Contact forces on a line: energy bounds for AAABBB with masses 2 : 1

Particles on a continuous line, at zero total momentum, have H = Σpᵢ²/2mᵢ − Σgᵢⱼ δ(xᵢ − xⱼ), with ħ = 1, masses m_A = 2 and m_B = 1, and couplings g_AA = −1, g_AB = 4 and g_BB = 2. Like particles are bosons. Bound the bottom E of the spectrum of AAABBB, and test its stability.

Bounds given as decimals are rounded outwards (lower ones down, upper ones up), and decimal values of ε down. Percentages come from the printed numbers.

Pairs. If the kinetic energy is shared out as Σaᵢⱼpᵢⱼ², with pᵢⱼ conjugate to xᵢ − xⱼ, each attractive pair contributes at least −g²/4a. With μ the reduced mass, the naive a = 1/(10μ) drops the pairs' overall motion, and Hall and Post's a = (mᵢ + mⱼ)/(2μΣm) does not. Their optimized version also mixes spectators' momenta into each pᵢⱼ (particles are numbered alphabetically). Percentages are gaps to the best upper bound, relative to its size.
The attractive pairs AB and BB get a = (3/20, 1/5) and E ≥ 9 × (−80/3) + 3 × (−5) = −255 (203%), or a = (1/4, 2/9) and E ≥ 9 × (−16) + 3 × (−9/2) = −315/2 (87%). With p₁₄ = (p₁ − p₄)/2 + (1/92)(p₂ + p₃) + (2/23)(p₅ + p₆) and p₄₅ = (p₄ − p₅)/2, the shares can be a = (0.34779, 0.18737), rounded down, and E ≥ −119.53 (42%).

Orderings. Cut space into the orderings of the particles, and split each contact's g into shares y and y′ for the two orderings that meet there. In one ordering, give the particles numbers u that step up by y from left to right. Completing the squares |∂ᵢΨ + 2mᵢuᵢΨ|², with Σmu shifted to 0, absorbs those shares and leaves the energy ε = −2[Σmu² − (Σmu)²/Σm], so E ≥ min ε. One choice is y = g/2. Another is Barta's, 2mᵢuᵢ = −∂ᵢ ln ψ for ψ = exp(−Σκᵢⱼ|xᵢ − xⱼ|) with κ = μg, and then ε is ψ's local energy. Mirror images are counted together.
Here κ = −1 (AA), 8/3 (AB) and 1 (BB).
ordering | ε for y = g/2 | 2mu from ψ | its ε
AAABBB | −31 | −6, −8, −10, 6, 8, 10 | −150
AABABB | −115 | −6, −8, 2/3, −14/3, 8, 10 | −338/3
AABBAB | −967/9 | −6, −8, 2/3, 8/3, 2/3, 10 | −710/9
AABBBA | −859/9 | −6, −8, 2/3, 8/3, 14/3, 6 | −146/3
ABAABB | −712/9 | −6, −14/3, −8/3, −14/3, 8, 10 | −982/9
ABABAB | −208 | −6, −14/3, −8/3, 8/3, 2/3, 10 | −226/3
ABABBA | −1732/9 | −6, −14/3, −8/3, 8/3, 14/3, 6 | −406/9
ABBAAB | −763/9 | −6, −14/3, −8/3, 8/3, 2/3, 10 | −226/3
BAAABB | −199/9 | −10, −2/3, −8/3, −14/3, 8, 10 | −418/3
BAABAB | −865/9 | −10, −2/3, −8/3, 8/3, 2/3, 10 | −950/9
Halving is limited by ABABAB, where u = (0, 2, 4, 6, 8, 10) and E ≥ −2[300 − 42²/9] = −208 (148%). Barta's choice is limited by AAABBB, and gives E ≥ −150 (79%).

Best shares. Maximizing min ε, with y + y′ ≥ g at each contact, is a convex problem, whose solution is rounded here. The last column compares its multipliers with the orderings' probabilities in the best one-term trial state, each rounded so that they add up to 1.
ordering | y | ε | probability
AAABBB | −0.5, −0.5, 3.99, 1, 1 | −86.65 | 0.077 / 0.054
AABABB | −0.5, 1.92, 0.01, 3.47, 1 | −86.80 | 0.094 / 0.079
AABBAB | −0.5, 2.26, 1, 0.53, 3.09 | −86.79 | 0.096 / 0.097
AABBBA | −0.5, 2.55, 1, 1, 0.91 | −86.67 | 0.074 / 0.102
ABAABB | 0.07, 2.08, −0.5, 3.8, 1 | −86.90 | 0.106 / 0.097
ABABAB | 0.22, 1.74, 1.6, 0.2, 3.31 | −86.93 | 0.111 / 0.120
ABABBA | 0.41, 1.45, 2, 1, 0.69 | −86.96 | 0.089 / 0.125
ABBAAB | 0.53, 1, 2.4, −0.5, 3.59 | −86.77 | 0.108 / 0.119
BAAABB | 3.93, −0.5, −0.5, 4.03, 1 | −86.73 | 0.116 / 0.093
BAABAB | 3.78, −0.5, 2, −0.03, 3.47 | −86.83 | 0.129 / 0.114
So E ≥ −86.96, and with six decimals in y, E ≥ −86.81 (3.3%, 0.1 s).

Upper bounds. The state exp(−Σ c × gap between neighbours) is continuous if each rate c depends only on the two groups that the gap separates, and an ordering then has weight Π1/c, as does its mirror image.
Barta's ψ has c = 6 (A|AABBB), 10 (B|AAABB), 14 (AA|ABBB), 32/3 (AB|AABB), 18 (BB|AAAB), 24 (AAA|BBB) and 40/3 (AAB|ABB), and the weighted mean of its ε gives E ≤ −77.21. Rates (8.6, 9, 16, 13, 16, 22, 15) give −83.21, and a sum of six such terms gives −84.03 (4.2 s).

Result. The same method bounds the fragments, whose energies are the break-up thresholds. For the whole cluster, −86.81 ≤ E ≤ −84.03. The thresholds obey E(AABBB) ≥ −57.07, E(AAABB) ≥ −45.32, E(AABB) + E(AB) ≥ −35.23 and E(ABBB) + E(AA) ≥ −28.46, and the rest are no lower than the last, so AAABBB is stable by at least 26.